A correlation in the four-colouring problem on the edge-decorated honeycomb lattice

The infinite edge-decorated honeycomb lattice has sites A to E in each cell (x,y). The bonds are A–B, A–C, A–E(0,−1), B–D(−1,0), C–D, D–E and their translates, where a bare letter means cell 0. Each site has one of the colours a, b, c, d, and δᵢⱼ is 1 for equal colours and 0 otherwise. The Boltzmann weight has a factor (1 − δᵢⱼ) for each bond. Bound ⟨δᵢⱼ⟩ on sites B and E(0,−1), averaged over the lattice's symmetries, in any periodic Gibbs state.

Bounds are rounded outwards (lower ones down, upper ones up), and the gaps between them come from the printed numbers.

Averaging over lattice symmetries and permuting the colours keeps a state Gibbs. In a Gibbs state any finite set of free sites has Boltzmann probabilities given its boundary (the Dobrushin–Lanford–Ruelle equations), but the boundary's distribution is unknown. So any quantity's average lies between its least and greatest conditional mean, and terms that average to zero by symmetry may be added to it first. The tables give these conditional means, with one boundary state for each distinct row of means, and in each ⟨X⟩ is the wanted average. Boundary states that break an exclusion, or leave the free sites no allowed state, cannot occur and are left out.

Let site 0 = A be free, with the boundary 1 = B, 2 = C, 3 = E(0,−1). Take X = (δ₁₂ + δ₁₃ + δ₂₃)/3.
boundary | odds a:b:c:d | X
aaa | 0:1:1:1 | 1
aab | 0:0:1:1 | 1/3
abc | 0:0:0:1 | 0
X is least at abc, so ⟨X⟩ ≥ 0. X is greatest at aaa, so ⟨X⟩ ≤ 1.

Let sites 0 = A and 1 = B be free, with the boundary 2 = C, 3 = E(0,−1), 4 = D(−1,0). Take X = (δ₁₂ + δ₁₃)/2 and Y = δ₂₃. By symmetry ⟨X⟩ = ⟨Y⟩.
boundary | odds ab:ac:ad:ba:bc:bd:ca:cb:cd:da:db:dc | X | Y | X − (1/5)(X − Y) | X + (1/30)(X − Y)
aaa | 0:0:0:0:1:1:0:1:1:0:1:1 | 0 | 1 | 1/5 | −0.033
aab | 0:0:0:1:1:1:1:0:1:1:0:1 | 3/7 | 1 | 0.543 | 0.410
aba | 0:0:0:0:0:0:0:1:1:0:1:1 | 1/4 | 0 | 1/5 | 0.258
abc | 0:0:0:0:0:0:1:1:1:1:1:0 | 2/5 | 0 | 0.320 | 31/75
X − (1/5)(X − Y) is least at aaa and aba, so ⟨X⟩ ≥ 1/5. X + (1/30)(X − Y) is greatest at abc, so ⟨X⟩ ≤ 31/75.

Let sites 0 = A, 1 = B and 2 = C be free, with the boundary 3 = E(0,−1), 4 = D(−1,0), 5 = D. Take X = δ₁₂ and Y = (δ₁₃ + δ₂₃)/2. By symmetry ⟨X⟩ = ⟨Y⟩.
boundary | X | Y | X + (1/7)(X − Y) | X − (1/5)(X − Y)
aaa | 1/2 | 0 | 0.571 | 0.400
aab | 2/7 | 3/14 | 0.296 | 0.271
abb | 7/17 | 7/17 | 0.412 | 7/17
abc | 5/16 | 7/16 | 33/112 | 0.338
X + (1/7)(X − Y) is least at abc, so ⟨X⟩ ≥ 33/112. X − (1/5)(X − Y) is greatest at abb, so ⟨X⟩ ≤ 7/17.

Using every such identity gives a linear program for the boundary states' probabilities. Each row below adds one set of free sites, which replaces any that it contains. Gaps are relative to |⟨δᵢⱼ⟩ − 1/4|, the distance from random states, which is 0.0855 at the last row's midpoint.
region added | unknowns | ⟨δᵢⱼ⟩ ≥ | ⟨δᵢⱼ⟩ ≤ | gap | time
each single site | 5 | 0.000 | 1.000 | 1170% | <0.01 s
A, B | 4 | 0.200 | 0.412 | 248% | <0.01 s
A, B, C | 4 | 0.295 | 0.412 | 137% | <0.01 s
D(−1,0), A, B | 13 | 0.295 | 0.412 | 137% | 0.01 s
E(0,−1), A, B, C | 12 | 0.295 | 0.412 | 137% | <0.01 s
C(−1,0), D(−1,0), E(−1,0), A, B | 11 | 0.315 | 0.346 | 36% | 0.02 s
C(−1,0), D(−1,0), E(−1,0), A, B, C | 15 | 0.325 | 0.346 | 25% | 0.1 s
E(0,−1), C(−1,0), D(−1,0), E(−1,0), A, B, C | 9 | 0.325 | 0.346 | 25% | 0.06 s

In row 7, the range is [0.321, 0.370] from one region and its own symmetries alone, the same with identities between single sites and [0.325, 0.346] with those between pairs.